Contact forces on a line: energy bounds for AAB, ABB and AABB with masses 1 : 1

Particles on a continuous line, at zero total momentum, have H = Σpᵢ²/2mᵢ − Σgᵢⱼ δ(xᵢ − xⱼ), with ħ = 1, masses m_A = 1 and m_B = 1, and couplings g_AA = 3, g_AB = 4 and g_BB = 0. Like particles are bosons. Bound the bottom E of the spectrum of AAB, ABB and AABB, and test its stability.

Bounds given as decimals are rounded outwards (lower ones down, upper ones up), and decimal values of ε down. Percentages come from the printed numbers.

Pairs. If the kinetic energy is shared out as Σaᵢⱼpᵢⱼ², with pᵢⱼ conjugate to xᵢ − xⱼ, each attractive pair contributes at least −g²/4a. With μ the reduced mass, the naive a = 1/[2μ(N − 1)], for N particles, drops the pairs' overall motion, and Hall and Post's a = (mᵢ + mⱼ)/(2μΣm) does not. Their optimized version also mixes spectators' momenta into each pᵢⱼ (particles are numbered alphabetically). Percentages are gaps to the best upper bound, relative to its size.
For AAB, the attractive pairs AA and AB get a = (1/2, 1/2) and E ≥ −9/2 + 2 × (−8) = −41/2 (51%), or a = (2/3, 2/3) and E ≥ −27/8 + 2 × (−6) = −123/8 (14%). With p₁₂ = (p₁ − p₂)/2 and p₁₃ = (p₁ − p₃)/2 − (1/20)p₂, the shares can be a = (0.5683, 0.7134), rounded down, and E ≥ −15.18 (12%).
For ABB, the attractive pairs AB get a = 1/2 and E ≥ 2 × (−8) = −16 (93%), or a = 2/3 and E ≥ 2 × (−6) = −12 (44%). With p₁₂ = (p₁ − p₂)/2 + (19/82)p₃, the shares can be a = 0.9325, rounded down, and E ≥ −8.580 (3.3%).
For AABB, the attractive pairs AA and AB get a = (1/3, 1/3) and E ≥ −27/4 + 4 × (−12) = −219/4 (107%), or a = (1/2, 1/2) and E ≥ −9/2 + 4 × (−8) = −73/2 (38%). With p₁₂ = (p₁ − p₂)/2 and p₁₃ = (p₁ − p₃)/2 + (1/38)p₂ + (5/38)p₄, the shares can be a = (0.43944, 0.62456), rounded down, and E ≥ −30.74 (16%).

Orderings. Cut space into the orderings of the particles, and split each contact's g into shares y and y′ for the two orderings that meet there. In one ordering, give the particles numbers u that step up by y from left to right. Completing the squares |∂ᵢΨ + 2mᵢuᵢΨ|², with Σmu shifted to 0, absorbs those shares and leaves the energy ε = −2[Σmu² − (Σmu)²/Σm], so E ≥ min ε. One choice is y = g/2. Another is Barta's, 2mᵢuᵢ = −∂ᵢ ln ψ for ψ = exp(−Σκᵢⱼ|xᵢ − xⱼ|) with κ = μg, and then ε is ψ's local energy. Mirror images are counted together.
For AAB, κ = 3/2 (AA) and 2 (AB).
ordering | ε for y = g/2 | 2mu from ψ | its ε
AAB | −37/3 | −7/2, −1/2, 4 | −57/4
ABA | −16 | −7/2, 0, 7/2 | −49/4
Halving is limited by ABA, where u = (0, 2, 4) and E ≥ −2[20 − 6²/3] = −16 (18%). Barta's choice is limited by AAB, and gives E ≥ −57/4 (5.3%).
For ABB, κ = 2 (AB) and 0 (BB).
ordering | ε for y = g/2 | 2mu from ψ | its ε
ABB | −16/3 | −4, 2, 2 | −12
BAB | −16 | −2, 0, 2 | −4
Halving is limited by BAB, where u = (0, 2, 4) and E ≥ −2[20 − 6²/3] = −16 (93%). Barta's choice is limited by ABB, and gives E ≥ −12 (44%).
For AABB, κ = 3/2 (AA), 2 (AB) and 0 (BB).
ordering | ε for y = g/2 | 2mu from ψ | its ε
AABB | −139/8 | −11/2, −5/2, 4, 4 | −137/4
ABAB | −40 | −11/2, 0, 3/2, 4 | −97/4
ABBA | −16 | −11/2, 0, 0, 11/2 | −121/4
BAAB | −65/2 | −4, −3/2, 3/2, 4 | −73/4
Halving is limited by ABAB, where u = (0, 2, 4, 6) and E ≥ −2[56 − 12²/4] = −40 (52%). Barta's choice is limited by AABB, and gives E ≥ −137/4 (30%).

Best shares. Maximizing min ε, with y + y′ ≥ g at each contact, is a convex problem, whose solution is rounded here. The last column compares its multipliers with the orderings' probabilities in the best one-term trial state, each rounded so that they add up to 1. For AAB:
ordering | y | ε | probability
AAB | 1.5, 2.16 | −13.55 | 0.655 / 0.642
ABA | 1.84, 1.84 | −13.55 | 0.345 / 0.358
So E ≥ −13.55, and with six decimals in y, E ≥ −13.5414 (0.069%, 0.05 s).
For ABB:
ordering | y | ε | probability
ABB | 2.54, 0 | −8.603 | 0.634 / 0.554
BAB | 1.46, 1.46 | −8.527 | 0.366 / 0.446
So E ≥ −8.603, and with six decimals in y, E ≥ −8.575 (3.2%, 0.01 s).
For AABB:
ordering | y | ε | probability
AABB | 1.5, 2.74, 0 | −26.62 | 0.310 / 0.274
ABAB | 2.28, 1.26, 1.42 | −26.56 | 0.347 / 0.359
ABBA | 2.58, 0, 2.58 | −26.63 | 0.153 / 0.146
BAAB | 1.72, 1.5, 1.72 | −26.66 | 0.190 / 0.221
So E ≥ −26.66, and with six decimals in y, E ≥ −26.61 (0.80%, 0.02 s).

Upper bounds. The state exp(−Σ c × gap between neighbours) is continuous if each rate c depends only on the two groups that the gap separates, and an ordering then has weight Π1/c, as does its mirror image.
For AAB, ψ has c = 7/2 (A|AB) and 4 (B|AA), and the weighted mean of its ε gives E ≤ −595/44. Rates (3.5, 3.9) give −13.5279, and a sum of six such terms gives −13.5321 (0.1 s).
For ABB, ψ has c = 4 (A|BB) and 2 (B|AB), and the weighted mean of its ε gives E ≤ −8. Rates (3.7, 2.3) give −8.243, and a sum of six such terms gives −8.309 (0.5 s).
For AABB, ψ has c = 11/2 (A|ABB), 4 (B|AAB), 8 (AA|BB) and 11/2 (AB|AB), and the weighted mean of its ε gives E ≤ −26.05. Rates (5.3, 4.3, 7.6, 5.8) give −26.31, and a sum of six such terms gives −26.40 (2.8 s).

Result. The same method bounds the fragments, whose energies are the break-up thresholds. For AAB, −13.5414 ≤ E ≤ −13.5321. The thresholds obey E(AB) ≥ −4 and E(AA) ≥ −9/4, so AAB is stable by at least 9.5. For ABB, −8.575 ≤ E ≤ −8.309. The thresholds obey E(AB) ≥ −4 and E(BB) ≥ 0, so ABB is stable by at least 4.3. For AABB, −26.61 ≤ E ≤ −26.40. The thresholds obey E(AAB) ≥ −13.55, E(ABB) ≥ −8.58, E(AB) + E(AB) ≥ −8.00 and E(BB) + E(AA) ≥ −2.25, so AABB is stable by at least 12.